Three qubits on a triangle with YY coupling, and one mode with transverse coupling

With Pauli matrices X, Y, Z and an untruncated oscillator a, in units of a's quantum,
H = 0.25(Z₁ + Z₂) + 0.5Z₃ + 0.5(Y₁Y₂ + Y₁Y₃ + Y₂Y₃) + a†a + 0.4(X₁ − X₃)(a + a†).
Bound the ground energy E from below, by sums of squares and by constraints on the ground state's moments.

Bounds are rounded outwards (lower ones down, upper ones up). Gaps and percentages come from the printed numbers, unless stated otherwise.

H is real and commutes with Z₁Z₂Z₃(−1)^(a†a). A Ritz state with up to 8 quanta gives E ≤ −1.48715380, which is S ≈ 0.195 below the uncoupled level at −1.292. Dropping the square A†A with A = 0.4(X₁ − X₃) + a leaves −0.32 + 0.25(Z₁ + Z₂) + 0.5Z₃ + 0.5(Y₁Y₂ + Y₁Y₃ + Y₂Y₃) + 0.32X₁X₃, so E ≥ −1.5484, a gap of 0.31 S.

Any other squares A†A may be dropped too, if what remains acts on the qubits alone. Letting A combine a, a† and qubit operators of the same symmetry gives −1.4890, closing 97% of that gap. Further terms in A, the best pair first, with the runners-up in brackets:
Z₂Z₃a and Z₂Z₃a†: −1.4883, 98% closed (in their place, the pair with Z₃a would reach about −1.4884 and that with Z₁a −1.4886).
iY₁X₃a and iY₁X₃a†: −1.48757, 99% closed (in their place, the pair with Y₁Z₂Y₃a would reach about −1.48757 and that with Y₁Y₃a −1.48760).
X₁Z₂X₃a and X₁Z₂X₃a†: −1.48728, 99.8% closed (in their place, the pair with iX₁Y₃a would reach about −1.48728 and that with X₁X₃a −1.48728).

Allowing every A that is linear in the oscillator is the same as minimizing ⟨H⟩ over moments of degree 2 with all ⟨A†A⟩ ≥ 0, and gives −1.48727. An eigenstate also has ⟨[H, O]⟩ = 0, which that optimum violates. Of the most violated cases, these four gain most, with shares from unrounded bounds:
[H, iY₂X₃a²] = 0.8iY₂a − 0.8iX₁Y₂X₃a + Z₃a² + 0.5X₂X₃a² − 2iY₂X₃a² − Y₂Y₃a² + Y₁Y₂Z₃a² has the mean −0.0041. Imposed alone, it closes 2.9% of what is left.
[H, Z₁Z₂X₃a] = 0.4Z₁Z₂ − 0.4iY₁Z₂X₃ − Z₁Z₂X₃a + iZ₁Z₂Y₃a − 0.8i(Y₁Z₂X₃a² + Y₁Z₂X₃a†a) has the mean 0.0022. Imposed alone, it closes 2.3% of what is left.
[H, X₁X₂a²] = −0.8X₂a + 0.8X₁X₂X₃a − 2X₁X₂a² + 0.5i(X₁Y₂a² + Y₁X₂a²) − i(X₁Z₂Y₃a² + Z₁X₂Y₃a²) has the mean −0.0030. Imposed alone, it closes 2.1% of what is left.
[H, Z₁X₃a] = 0.4Z₁ − 0.4iY₁X₃ − Z₁X₃a + iZ₁Y₃a + i(X₁Y₂X₃a − Z₁Y₂Z₃a) − 0.8i(Y₁X₃a² + Y₁X₃a†a) has the mean −0.0023. Imposed alone, it closes 2.1% of what is left.
A ground state has ⟨O†[H, O]⟩ ≥ 0 as well, since O cannot lower its energy. One case limits the fourth moment:
O = a²: ⟨0.8(X₁a†²a − X₃a†²a) + 2a†²a²⟩ ≤ 0.

In the table O runs over the products whose commutator fits the degree, and ⟨Oᵢ†[H, Oⱼ]⟩ is a positive matrix. A row keeps the bound from a subset of its constraints if that came out higher.
constraints | moments | lower bound | gap/S | time
degree 2: squares | 103 | −1.48727 | 6.0e-4 | 30 ms
and [H, O] | 103 | −1.48715383 | 1.5e-7 | 40 ms
and O†[H, O] | 103 | −1.48715382 | 1.0e-7 | 0.4 s
degree 4: squares alone | 251 | −1.48727 | 6.0e-4 | 0.3 s
and O†[H, O] for O = a² | 251 | −1.4871580 | 2.2e-5 | 0.1 s
and [H, O] | 251 | −1.48715383 | 1.5e-7 | 0.2 s
and O†[H, O] | 251 | −1.48715382* | 1.0e-7 | 2 s
*Proved, but the solver was too inaccurate to tell whether these constraints give more.
Squares of degree 4 alone gain nothing, as their quartic terms cannot cancel. The solver's residuals are bounded with the ground state's ‖aᵏψ‖ ≤ 0.8ᵏ, which follows from taking those powers for O. Maximizing ⟨H⟩ under the last row's constraints gives E ≤ −1.4871520 with no trial state.

With ⟨H⟩ held below the Ritz bound, the sixth row encloses these moments of the equal mixture of ground states:
moment | first row's optimum (uncertified) | proved
⟨Z₁⟩ | −0.689 | [−0.6891, −0.6889]
⟨Z₂⟩ | −0.838 | [−0.8380, −0.8379]
⟨Z₃⟩ | −0.808 | [−0.8081, −0.8080]
⟨Y₁Y₂⟩ | −0.415 | [−0.4154, −0.4153]
⟨Y₁Y₃⟩ | −0.068 | [−0.0680, −0.0679]
⟨Y₂Y₃⟩ | −0.270 | [−0.2703, −0.2702]
⟨X₁a⟩ | −0.369 | [−0.3690, −0.3688]
⟨X₃a⟩ | 0.324 | [0.3226, 0.3227]
⟨a²⟩ | 0.277 | [0.2766, 0.2767]